Closed walks for free fermions on a graph of ten sites and twelve bonds

Each site has one fermion mode, and the number of particles is free. Enclose the lowest eigenvalue E₀ of
  (a) H = (−2c₁†c₂ − 2c₁†c₃ − 2c₂†c₄ − c₃†c₄ + c₃†c₅ + c₄†c₆ − 2c₅†c₆ − c₅†c₇ − c₆†c₈ − 2c₇†c₈ − 2c₇†c₉ − 2c₈†c₁₀ + h.c.)
  (b) H = (−3c₁†c₂ − 3c₁†c₃ − 3c₂†c₄ − 2c₃†c₄ − 2c₃†c₅ − 2c₄†c₆ − 2c₅†c₆ − 3c₅†c₇ − 3c₆†c₈ − 3c₇†c₈ − 3c₇†c₉ − 3c₈†c₁₀ + h.c.)
  (c) H = (−2c₁†c₂ − c₁†c₃ − c₂†c₄ − 2c₃†c₄ − c₃†c₅ − c₄†c₆ − 2c₅†c₆ − 2c₅†c₇ − 2c₆†c₈ − c₇†c₈ − 2c₇†c₉ − 2c₈†c₁₀ + h.c.)

Bounds, including intermediate ones, are rounded outwards (lower ones down, upper ones up). Percentages come from the rounded numbers as printed.

(a) Let T be the one-particle matrix. Filling its negative levels gives E₀ = (tr T − S)/2, with S = tr |T|. S is bounded through the traces of powers of T, which are sums over closed walks. Here tr T = 0. Applied to each site's unit vector, T, T² and T³ give
  site 1 (and 2, in another order): (0, −2, −2, 0, 0, 0, 0, 0, 0, 0), (8, 0, 0, 6, −2, 0, 0, 0, 0, 0), (0, −28, −24, 0, 0, 10, 2, 0, 0, 0)
  site 3 (and 4): (−2, 0, 0, −1, 1, 0, 0, 0, 0, 0), (0, 6, 6, 0, 0, −3, −1, 0, 0, 0), (−24, 0, 0, −21, 13, 0, 0, 5, 2, 0)
  site 5 (and 6): (0, 0, 1, 0, 0, −2, −1, 0, 0, 0), (−2, 0, 0, −3, 6, 0, 0, 4, 2, 0), (0, 10, 13, 0, 0, −19, −18, 0, 0, −8)
  site 7 (and 8): (0, 0, 0, 0, −1, 0, 0, −2, −2, 0), (0, 0, −1, 0, 0, 4, 9, 0, 0, 4), (2, 0, 0, 5, −18, 0, 0, −30, −18, 0)
  site 9 (and 10): (0, 0, 0, 0, 0, 0, −2, 0, 0, 0), (0, 0, 0, 0, 2, 0, 0, 4, 4, 0), (0, 0, 2, 0, 0, −8, −18, 0, 0, −8)
Their squared norms add up to tr T² = 2·8 + 2·6 + 2·6 + 2·9 + 2·4 = 66, tr T⁴ = 2·104 + 2·82 + 2·69 + 2·114 + 2·36 = 810 and tr T⁶ = 2·1464 + 2·1215 + 2·1018 + 2·1577 + 2·456 = 11460. By Hölder's inequality, √((tr T²)³/tr T⁴) ≤ S ≤ √(n tr T²) for n sites. That is √(66³/810) ≤ S ≤ √(10·66), or 18.8396 ≤ S ≤ 25.6905.

By the rows' sums of absolute values, every level has a size x between 0 and 5. Sum over the levels a polynomial that is nonnegative there, and whose only odd power is x:
  (x − 2)²(5 − x)(x + 9) = −x⁴ + 57x² − 196x + 180, so S ≤ (−810 + 57·66 + 180·10)/196 = 1188/49 ≤ 24.2449
  (x² − 5x + 5)²(x² + 10x + 30) = x⁶ − 35x⁴ + 575x² − 1250x + 750, so S ≤ (11460 − 35·810 + 575·66 + 750·10)/1250 = 22.848
  x(x − 3)²(5 − x)(11x² + 121x + 384) = −11x⁶ + 518x⁴ − 9531x² + 17280x, so S ≥ (11·11460 − 518·810 + 9531·66)/17280 ≥ 19.4170
Finally, E₀ = −S/2.

Hence −11.424 ≤ E₀ ≤ −9.7085, a gap of 18% of the upper bound's depth below the spectrum's mean (at 0). Numerically (uncertified) E₀ ≈ −11.2354, so the upper bound has 89% of the slack.

(b) Here tr T = 0. Applied to each site's unit vector, T, T² and T³ give
  site 1 (and 2): (0, −3, −3, 0, 0, 0, 0, 0, 0, 0), (18, 0, 0, 15, 6, 0, 0, 0, 0, 0), (0, −99, −96, 0, 0, −42, −18, 0, 0, 0)
  site 3 (and 4): (−3, 0, 0, −2, −2, 0, 0, 0, 0, 0), (0, 15, 17, 0, 0, 8, 6, 0, 0, 0), (−96, 0, 0, −95, −68, 0, 0, −42, −18, 0)
  site 5 (and 6): (0, 0, −2, 0, 0, −2, −3, 0, 0, 0), (6, 0, 0, 8, 17, 0, 0, 15, 9, 0), (0, −42, −68, 0, 0, −95, −123, 0, 0, −45)
  site 7 (and 8): (0, 0, 0, 0, −3, 0, 0, −3, −3, 0), (0, 0, 6, 0, 0, 15, 27, 0, 0, 9), (−18, 0, 0, −42, −123, 0, 0, −153, −81, 0)
  site 9 (and 10): (0, 0, 0, 0, 0, 0, −3, 0, 0, 0), (0, 0, 0, 0, 9, 0, 0, 9, 9, 0), (0, 0, −18, 0, 0, −45, −81, 0, 0, −27)
So tr T² = 2·18 + 2·17 + 2·17 + 2·27 + 2·9 = 176, tr T⁴ = 2·585 + 2·614 + 2·695 + 2·1071 + 2·243 = 6416 and tr T⁶ = 2·21105 + 2·24953 + 2·32567 + 2·47187 + 2·9639 = 270902. By Hölder's inequality, √(176³/6416) ≤ S ≤ √(10·176), or 29.1498 ≤ S ≤ 41.9524.

Now x ≤ 9:
  (2x − 7)²(9 − x)(x + 16) = −4x⁴ + 723x² − 4375x + 7056, so S ≤ (−4·6416 + 723·176 + 7056·10)/4375 = 39.3472
  (x² − 9x + 15)²(x² + 18x + 96) = x⁶ − 117x⁴ + 6021x² − 21870x + 21600, so S ≤ (270902 − 117·6416 + 6021·176 + 21600·10)/21870 ≤ 36.3936
Finally, E₀ = −S/2.

Hence −18.1968 ≤ E₀ ≤ −14.5749, a gap of 25% of the upper bound's depth below the spectrum's mean (at 0). Numerically E₀ ≈ −17.6312, so the upper bound has 84% of the slack.

(c) Here tr T = 0. Applied to each site's unit vector, T, T² and T³ give
  site 1 (and 2): (0, −2, −1, 0, 0, 0, 0, 0, 0, 0), (5, 0, 0, 4, 1, 0, 0, 0, 0, 0), (0, −14, −14, 0, 0, −6, −2, 0, 0, 0)
  site 3 (and 4): (−1, 0, 0, −2, −1, 0, 0, 0, 0, 0), (0, 4, 6, 0, 0, 4, 2, 0, 0, 0), (−14, 0, 0, −20, −18, 0, 0, −10, −4, 0)
  site 5 (and 6): (0, 0, −1, 0, 0, −2, −2, 0, 0, 0), (1, 0, 0, 4, 9, 0, 0, 6, 4, 0), (0, −6, −18, 0, 0, −34, −32, 0, 0, −12)
  site 7 (and 8): (0, 0, 0, 0, −2, 0, 0, −1, −2, 0), (0, 0, 2, 0, 0, 6, 9, 0, 0, 2), (−2, 0, 0, −10, −32, 0, 0, −25, −18, 0)
  site 9 (and 10): (0, 0, 0, 0, 0, 0, −2, 0, 0, 0), (0, 0, 0, 0, 4, 0, 0, 2, 4, 0), (0, 0, −4, 0, 0, −12, −18, 0, 0, −4)
So tr T² = 2·5 + 2·6 + 2·9 + 2·9 + 2·4 = 66, tr T⁴ = 2·42 + 2·72 + 2·150 + 2·125 + 2·36 = 850 and tr T⁶ = 2·432 + 2·1036 + 2·2684 + 2·2077 + 2·500 = 13458. By Hölder's inequality, √(66³/850) ≤ S ≤ √(10·66), or 18.3910 ≤ S ≤ 25.6905.

Now x ≤ 5:
  (x − 2)²(5 − x)(x + 9) = −x⁴ + 57x² − 196x + 180, so S ≤ (−850 + 57·66 + 180·10)/196 = 1178/49 ≤ 24.0409
  (x² − 6x + 7)²(x² + 12x + 43) = x⁶ − 51x⁴ + 1191x² − 3024x + 2107, so S ≤ (13458 − 51·850 + 1191·66 + 2107·10)/3024 = 8723/378 ≤ 23.0768
  x(x − 3)²(5 − x)(11x² + 121x + 384) = −11x⁶ + 518x⁴ − 9531x² + 17280x, so S ≥ (11·13458 − 518·850 + 9531·66)/17280 ≥ 19.4898
Finally, E₀ = −S/2.

Hence −11.5384 ≤ E₀ ≤ −9.7449, a gap of 18% of the upper bound's depth below the spectrum's mean (at 0). Numerically E₀ ≈ −11.0624, so the upper bound has 73% of the slack.